Bounding H² instead of H: the XXZ model on an open chain of three sites

Each site has a spin ½ with Pauli matrices X, Y, Z, and a string is a product of these. Enclose the lowest eigenvalue E₀ of
  (a) H = −X₁X₂ − Y₁Y₂ − X₂X₃ − Y₂Y₃ − 2Z₁Z₂ − 2Z₂Z₃
  (b) H = −4X₁X₂ − 4Y₁Y₂ − 4X₂X₃ − 4Y₂Y₃ − Z₁Z₂ − Z₂Z₃

Bounds, including intermediate ones, are rounded outwards (lower ones down, upper ones up). Percentages come from the rounded numbers as printed.

(a) A sum Σ aP of mutually anticommuting strings squares to Σ a², so it is at least −√(Σ a²). Splitting the terms into such groups,
  −X₁X₂ − 2Z₂Z₃ ≥ −√(1 + 4) = −√5
  −2Z₁Z₂ − Y₂Y₃ ≥ −√(4 + 1) = −√5
  −Y₁Y₂ − X₂X₃ ≥ −√(1 + 1) = −√2
and E₀ ≥ −√2 − 2√5 ≥ −5.8864.

In H², only commuting pairs leave cross terms:
  2(−X₁X₂)(−Y₁Y₂) = −2Z₁Z₂
  2(−X₁X₂)(−X₂X₃) = 2X₁X₃
  2(−X₁X₂)(−2Z₁Z₂) = −4Y₁Y₂
  2(−Y₁Y₂)(−Y₂Y₃) = 2Y₁Y₃
  2(−Y₁Y₂)(−2Z₁Z₂) = −4X₁X₂
  2(−X₂X₃)(−Y₂Y₃) = −2Z₂Z₃
  2(−X₂X₃)(−2Z₂Z₃) = −4Y₂Y₃
  2(−Y₂Y₃)(−2Z₂Z₃) = −4X₂X₃
  2(−2Z₁Z₂)(−2Z₂Z₃) = 8Z₁Z₃
So H² = 12 − 2Z₁Z₂ + 2X₁X₃ − 4Y₁Y₂ + 2Y₁Y₃ − 4X₁X₂ − 2Z₂Z₃ − 4Y₂Y₃ − 4X₂X₃ + 8Z₁Z₃. Shifting H cancels Y₁Y₂, X₁X₂, Y₂Y₃ and X₂X₃: (H − 2)² = 16 + 6Z₁Z₂ + 2X₁X₃ + 2Y₁Y₃ + 6Z₂Z₃ + 8Z₁Z₃.

Grouping again,
  6Z₁Z₂ + 2X₁X₃ ≤ √(36 + 4) = 2√10
  6Z₂Z₃ + 2Y₁Y₃ ≤ √(36 + 4) = 2√10
  8Z₁Z₃ ≤ 8
Thus (H − 2)² ≤ 24 + 4√10 and E₀ ≥ −4.0539.

Squaring once more helps. B = (H − 2)² − 16 has B² = 144 + 64Z₁Z₃ + 96Z₂Z₃ − 32Y₁Y₃ − 32X₁X₃ + 96Z₁Z₂, where
  96Z₁Z₂ − 32X₁X₃ ≤ √(9216 + 1024) = 32√10
  96Z₂Z₃ − 32Y₁Y₃ ≤ √(9216 + 1024) = 32√10
  64Z₁Z₃ ≤ 64
so B ≤ 20.258 and E₀ ≥ −4.0215.

For an upper bound, take the state (unnormalized, with Z = 1 on ↑):
  |↑↑↑⟩ on sites 1, 2 and 3, with ⟨X₁X₂⟩ = ⟨Y₁Y₂⟩ = ⟨X₂X₃⟩ = ⟨Y₂Y₃⟩ = 0, ⟨Z₁Z₂⟩ = ⟨Z₂Z₃⟩ = 1
This gives ⟨H⟩ = −2 − 2 = −4.

Hence −4.0215 ≤ E₀ ≤ −4, a gap of 0.54% of the trial energy's depth below the spectrum's mean (at 0). Numerically (uncertified) E₀ ≈ −4.0000, so the lower bound has all of the slack.

(b) Grouping the terms,
  −4X₁X₂ − 4Y₂Y₃ ≥ −√(16 + 16) = −4√2
  −4Y₁Y₂ − 4X₂X₃ ≥ −√(16 + 16) = −4√2
  −Z₁Z₂ − Z₂Z₃ ≥ −2 (term by term)
and E₀ ≥ −2 − 8√2 ≥ −13.3138.

The cross terms are
  2(−4X₁X₂)(−4Y₁Y₂) = −32Z₁Z₂
  2(−4X₁X₂)(−4X₂X₃) = 32X₁X₃
  2(−4X₁X₂)(−Z₁Z₂) = −8Y₁Y₂
  2(−4Y₁Y₂)(−4Y₂Y₃) = 32Y₁Y₃
  2(−4Y₁Y₂)(−Z₁Z₂) = −8X₁X₂
  2(−4X₂X₃)(−4Y₂Y₃) = −32Z₂Z₃
  2(−4X₂X₃)(−Z₂Z₃) = −8Y₂Y₃
  2(−4Y₂Y₃)(−Z₂Z₃) = −8X₂X₃
  2(−Z₁Z₂)(−Z₂Z₃) = 2Z₁Z₃
So H² = 66 − 32Z₁Z₂ + 32X₁X₃ − 8Y₁Y₂ + 32Y₁Y₃ − 8X₁X₂ − 32Z₂Z₃ − 8Y₂Y₃ − 8X₂X₃ + 2Z₁Z₃. Shifting H cancels Z₁Z₂ and Z₂Z₃: (H − 16)² = 322 + 32X₁X₃ + 120Y₁Y₂ + 120X₁X₂ + 32Y₁Y₃ + 120Y₂Y₃ + 120X₂X₃ + 2Z₁Z₃.

Grouping again,
  120X₁X₂ + 2Z₁Z₃ + 120Y₂Y₃ ≤ √(14400 + 4 + 14400) = 2√7201
  120Y₁Y₂ + 120X₂X₃ ≤ √(14400 + 14400) = 120√2
  32X₁X₃ + 32Y₁Y₃ ≤ 64 (term by term)
Thus (H − 16)² ≤ 386 + 120√2 + 2√7201 and E₀ ≥ −10.9337.

For an upper bound, take the state:
  4|↑↑↓⟩ + 5|↑↓↑⟩ − 2|↑↓↓⟩ + 4|↓↑↑⟩ − 3|↓↑↓⟩ − 2|↓↓↑⟩ on sites 1, 2 and 3, with ⟨X₁X₂⟩ = ⟨Y₁Y₂⟩ = ⟨X₂X₃⟩ = ⟨Y₂Y₃⟩ = 26/37, ⟨Z₁Z₂⟩ = ⟨Z₂Z₃⟩ = −17/37
This gives ⟨H⟩ = −4·(26/37) − 4·(26/37) − 4·(26/37) − 4·(26/37) + 17/37 + 17/37 = −382/37 ≤ −10.3243.

Hence −10.9337 ≤ E₀ ≤ −10.3243, a gap of 5.9% of the trial energy's depth below the spectrum's mean (at 0). Numerically E₀ ≈ −10.3578, so the lower bound has 95% of the slack.